Weighted clusters for the spin-1/2 ring-exchange model on the J₁–J₂ square lattice, J = (1, 0.5), K = 0.5

Spins 1/2 sit on the infinite J₁–J₂ square lattice. Its 2D cell has one site (A), and A(1,0) is A shifted by (1,0) cells. Each cell's four bonds form two symmetry classes:
class 1, J₁ = 1: A–A(1,0), A–A(0,1) (first neighbours, making a connected net)
class 2, J₂ = 0.5: A–A(1,1), A–A(1,−1) (second neighbours, making separate nets)
H = Σ J Sᵢ·Sⱼ + K Σ R counts each bond once, with K = 0.5 and ħ = 1. Each cell has a term R on the ring A–A(0,1)–A(1,1)–A(1,0). It is the cyclic permutation of the four spins plus its inverse. Bound the ground-state energy per site, e.

Bounds are rounded outwards (lower ones down, upper ones up), and a tiny safety margin can shift even round values. Unless stated otherwise, gaps and percentages come from the printed numbers.

Let c₁, c₂ be the means of ⟨S·S⟩ over each class and r that of ⟨R⟩ over the rings. Then e = 2c₁ + c₂ + 0.5 r. One bond has S·S = −3/4, 1/4 at total spin 0, 1, with levels −0.75, 0.25 in class 1; −0.375, 0.125 in class 2. R lies between −2 and 2. Term by term, e ≥ −2 × 0.75 − 2 × 0.375 − 1 = −3.2500.

Any state bounds e from above. These repeat a unit along the given cell vectors, perhaps with commuting or disjoint gates on top, so that interval arithmetic can evaluate them on the infinite lattice.
optimized unit | repeated by | e ≤
four unentangled spins | (2,0) (0,2) | −0.5 + 10⁻⁶
one 16-site cluster | (4,0) (0,4) | −0.7353
one 16-site cluster joined by three 4-site gates | (4,0) (0,4) | −0.8093

For Anderson's cluster bound, spread one cell's total couplings, 2 for c₁, 1 for c₂ and 0.5 for r, over the matching terms in a cluster, to make an operator W. Averaged over its symmetry copies, ⟨W⟩ = e in the ground state, so e ≥ λ for its lowest eigenvalue λ. The weights can be tuned, and other terms added with weights that cancel over equivalent places, since neither changes that average. These are six of 44 clusters tried with tuned weights, each the best trade-off of bound and simplicity in its size range, except V, picked as a weaker contrast:
I, a class-1 bond with four of its ten neighbours: A, A(1,0), A(0,1), A(0,−1), A(1,1), A(1,−1)
II, a tetrahedron with four of its twelve neighbours: A, A(1,0), A(0,−1), A(1,−1), A(−1,−1), A(0,−2), A(−1,0), A(1,−2)
III, A with its eight neighbours: A, A(1,0), A(−1,0), A(0,1), A(0,−1), A(1,1), A(1,−1), A(−1,1), A(−1,−1)
IV, a class-1 bond with its ten neighbours: A, A(1,0), A(−1,0), A(2,0), A(0,1), A(0,−1), A(1,1), A(1,−1), A(−1,1), A(−1,−1), A(2,1), A(2,−1)
V, A with its eight neighbours and four further sites: A, A(1,0), A(−1,0), A(0,1), A(0,−1), A(1,1), A(1,−1), A(−1,1), A(−1,−1), A(2,2), A(2,−2), A(−2,2), A(−2,−2)
VI, a tetrahedron with its twelve neighbours: A, A(1,0), A(0,−1), A(1,−1), A(−1,1), A(2,1), A(−1,−2), A(2,−2), A(−1,0), A(0,1), A(2,0), A(1,1), A(−1,−1), A(0,−2), A(2,−1), A(1,−2)

The table has certified lower bounds on e, with the number of free weights in brackets. The gap is from a row's best bound to the best trial state's energy, relative to 0.9343, that state's depth below the infinite-temperature energy 0.125.
cluster | sites | bonds by class | equal weights | tuned weights | added pair terms | added four-site terms | gap | seconds
I | 6 | 7+4 | −1.5000 | −1.4501 (2) | none free | −1.4501 (3) | 69% | <0.1
II | 8 | 10+7 | −1.3198 | −1.1338 (9) | −1.1287 (12) | −1.0461 (74) | 25% | 0.3
III | 9 | 12+8 | −1.1964 | −1.0748 (2) | −1.0598 (3) | −1.0340 (11) | 24% | 0.2
IV | 12 | 17+12 | −1.1607 | −1.0287 (8) | −1.0109 (15) | −0.9741 (184) | 18% | 18
V | 13 | 12+12 | −1.2063 | −1.0748 (3) | −1.0591 (6) | −1.0259 (24) | 23% | 5
VI | 16 | 24+18 | −1.0852 | −0.9822 (8) | −0.9729 (14) | not run | 18% | 26
On VI, tuned weights close 37% of the gap from −1.0852 and added pair terms 3.4%. The 12 sites of IV beat the 13 of V by 0.0518.

Number the sites of VI from 1 to 16. Each row's terms share its weight evenly.
for | terms | equal weight | mean in a ground state of that W | tuned weight
c₁ | 1–2, 1–3, 2–4, 3–4 | 1/3 | −0.088 | 0.73
c₁ | 1–9, 1–10, 2–11, 2–12, 3–13, 3–14, 4–15, 4–16 | 2/3 | −0.046 | 0.95
c₁ | 5–9, 5–10, 6–11, 6–12, 7–13, 7–14, 8–15, 8–16 | 2/3 | −0.205 | 0.23
c₁ | 9–13, 10–12, 11–15, 14–16 | 1/3 | −0.197 | 0.09
c₂ | 1–4, 2–3 | 1/9 | −0.096 | 0.26
c₂ | 1–5, 2–6, 3–7, 4–8 | 2/9 | −0.194 | 0.28
c₂ | 1–12, 1–13, 2–10, 2–15, 3–9, 3–16, 4–11, 4–14 | 4/9 | −0.179 | 0.48
c₂ | 9–10, 11–12, 13–14, 15–16 | 2/9 | −0.143 | −0.02
r | 3–1–2–4 | 1/18 | −0.655 | 0.11
r | 1–10–12–2, 4–2–11–15, 13–9–1–3, 14–3–4–16 | 2/9 | −1.162 | 0.29
r | 2–12–6–11, 7–13–3–14, 9–5–10–1, 16–4–15–8 | 2/9 | −1.633 | 0.1
Equal weights let r be −1.633 on 2–12–6–11 but −0.655 on the equivalent 3–1–2–4. Tuning gives these two terms the weights 0.025 and 0.11, and both means become −1.200 in a mixture of the tuned W's lowest states. For total Sᶻ = 0, 1, 2, 3, 4, W's lowest levels are −0.9822, −0.9739, −0.9568, −0.9171, −0.8618, and no other sector goes below the least of them. With these rounded weights, interval Cholesky factorization proves W ≥ −0.9822, so e ≥ −0.9822.

That optimum still tells apart operators that the lattice makes equivalent. Added terms equalize the sets (a), (b) and (c) in turn, each the best of up to four tried, using four of the six further free weights.
set | added terms | mean just before its turn | weight
(a) | S·S on 1–6, 1–7, 2–5, 2–8, 3–5, 3–8, 4–6, 4–7 | 0.002 | 0.24
(a) | S·S on 1–15, 1–16, 2–13, 2–14, 3–11, 3–12, 4–9, 4–10 | 0.011 | 0.08
(a) | S·S on 9–12, 9–14, 10–11, 10–13, 11–16, 12–15, 13–16, 14–15 | −0.034 | −0.32
(b) | S·S on 1–11, 1–14, 2–9, 2–16, 3–10, 3–15, 4–12, 4–13 | 0.125 | −0.09
(b) | S·S on 5–12, 5–13, 6–10, 6–15, 7–9, 7–16, 8–11, 8–14 | 0.152 | 0.09
(c) | S·S on 1–8, 2–7, 3–6, 4–5 | 0.138 | 0.09
(c) | S·S on 9–16, 10–15, 11–14, 12–13 | 0.117 | −0.09
The eleven earlier weights are now 0.92, 0.86, 0.11, 0.11, 0.3, 0.28, 0.5, −0.08, 0.1, 0.28, 0.12. With this rounding, W ≥ −0.9733, so e ≥ −0.9733, a gain of 0.0089. With unrounded weights, the three steps bring 70%, 19% and 11% of the gain. The table's −0.9729 comes from a separate certificate, with all 14 free weights tuned to seven decimals.

The best lower bound is the table's entry for VI with added pair terms, whose certificate isn't printed. So −0.9729 ≤ e ≤ −0.8093, which is 0.3093 to 0.4729 below the unentangled state's −0.5. Diagonalizing 16 sites with periods (4,0) (0,4) gives an uncertified −0.9353.
uncertified mean | optimum of cluster VI | best trial state | difference × coefficient in e
c₁ | −0.1026 | −0.0748 | 0.0556
c₂ | −0.1737 | −0.1897 | −0.0160
r | −1.1882 | −0.9401 | 0.1241
The last column adds up to 0.1637, which differs from cluster VI's gap of 0.1636 owing to rounding.

Retuning cluster IV, without added terms, at other values of K gives these bounds, beside its uncertified means:
K | e ≥ | c₁ | c₂ | r
−0.1 | −0.6067 | −0.31 | 0.09 | 0.78
0.1 | −0.5284 | −0.10 | −0.23 | −1.10
0.3 | −0.7689 | −0.12 | −0.15 | −1.27
0.7 | −1.2948 | −0.14 | −0.07 | −1.34
0.9 | −1.5631 | −0.14 | −0.07 | −1.34
1.3 | −2.1013 | −0.14 | −0.07 | −1.35
Used as a trial state at another K, the original ground state has energy e + (r)(K − 0.5), which can't be below that row's bound. Since e ≤ −0.8093, K = 1.3 gives r ≥ (−2.1013 + 0.8093)/0.8 ≥ −1.615 and K = 0.1 gives r ≤ (−0.5284 + 0.8093)/(−0.4) ≤ −0.702.